Ground state of 28 particles with the inverse-cube repulsion 1/r³ in a 3D quartic trap

28 identical classical particles move in 3 dimensions, each with the energy U = ρ⁴/4 at distance ρ from the centre. Each of the 378 pairs adds v = 1/r³, with r the straight-line distance. Enclose the lowest energy E₀ over all configurations.

Bounds are rounded outwards (lower ones down, upper ones up). Gaps come from the printed bounds, and shares of the gap are rounded so that they add up.

The tangent in r² at r = 2.09 gives v ≥ 0.27384 − 0.037615r² (rounded outwards). As Σ_pairs r² ≤ 28 Σρ², each particle is left with U − 1.05322ρ² ≥ −1.1093, and E₀ ≥ 72.4.

The best of 600 numerical descents (point group C2), with its particles grouped by ρ, and with distances and energies from the unrounded positions:
particles | ρ | nearest r | ΣU | Σv within
2 | 0.54 | 1.079 | 0.04 | 0.80
26 | 1.64 to 1.72 | 1.12 to 1.2 | 51.65 | 56.08
Pairs between rows add 12.04. The total, verified and rounded up, gives E₀ ≤ 120.61.

Let K(x, x′) = Σ_m K_m(ρ, ρ′) P_m(cos γ), with Legendre polynomials of the angle γ at the centre. If each K_m is a positive semidefinite form in a few functions of ρ, then Σ_ij K, with i = j included, is a sum of squares. Subtracting it and sharing the one-body terms among the pairs gives E₀ ≥ 378 min [v − 2K(x, x′) + W(x) + W(x′)] with W = [U − K(x, x)]/27. With functions adapted to the trial configuration above, a semidefinite program picks K at sampled positions, and the minimum is then bounded rigorously on small cells, and far out by the growth of U. Its dual, the relaxed optimum, is a pair distribution that no configuration need have. The table gives its (uncertified) particle count and mean ρ in zones cut midway between the rows above. Gaps are relative to 28a|v′(a)| = 53.8, with a = 1.16 the median nearest distance.
functions for m = 0, 1, … | relaxed optimum | lower bound | gap | seconds
3 1 1 1 | 1.18 at 0.66, 26.82 at 1.48 | 95.1 | 47% | 5.1
4 2 2 1 1 1 | 0.05 at 0.51, 27.95 at 1.54 | 110.97 | 18% | 5.5
5 3 3 2 2 1 1 1 | 1.36 at 0.34, 26.64 at 1.64 | 118.28 | 4.3% | 6.4
6 4 4 3 3 2 2 2 1 1 | 2.37 at 0.6, 25.63 at 1.68 | 119.80 | 1.5% | 9.1
7 5 4 4 3 3 3 2 2 2 1 1 1 | 2.21 at 0.58, 25.79 at 1.68 | 119.91 | 1.3% | 11

A harmonic costs nothing on a thin shell where its own sum vanishes. On the trial's largest row, the unrounded angles give Σ_ij P_m(cos γ) = 6×10⁻⁷, 0.02, 0.1, 0.17, 0.26, 0.56, 1.15, 21.29, 125.65, 45.55, 11.61, 2.58 for m = 1 to 12. Of the best kernel's gap of 0.70 (with shares from unrounded values), 20% is the trial's Σ_ij K, led by m = 5 (4%), m = 6 (3%) and m = 11 (3%). Passing from sampled positions to whole cells loses 10%, and the rest is pairs above the minimum.

The number n of particles with ρ < 1.0625 is 2 in the trial and 2.21 in the best kernel's relaxed optimum. Once n is fixed, pairs with two, one or no particles there can have separate minima. For n = 2 a new kernel gives 1 × 0.24844 + 52 × 0.31463 + 325 × 0.31796 ≥ 119.94. One more kernel is made for n = 0 to 1 together and one for n = 3 to 28 together (31 s in all), and each n takes the best bound from any kernel, the earlier ones included:
n | E, at least
0 | 120.77
1 | 120.38
2 | 119.94
3 | 120.04
4 | 120.32
5 to 28 | 120.62
Bounds above 120.61 rule out all but n = 1 to 4 for a ground state. In all, 119.94 ≤ E₀ ≤ 120.61, a gap of 1.2% against the tangent's 90%.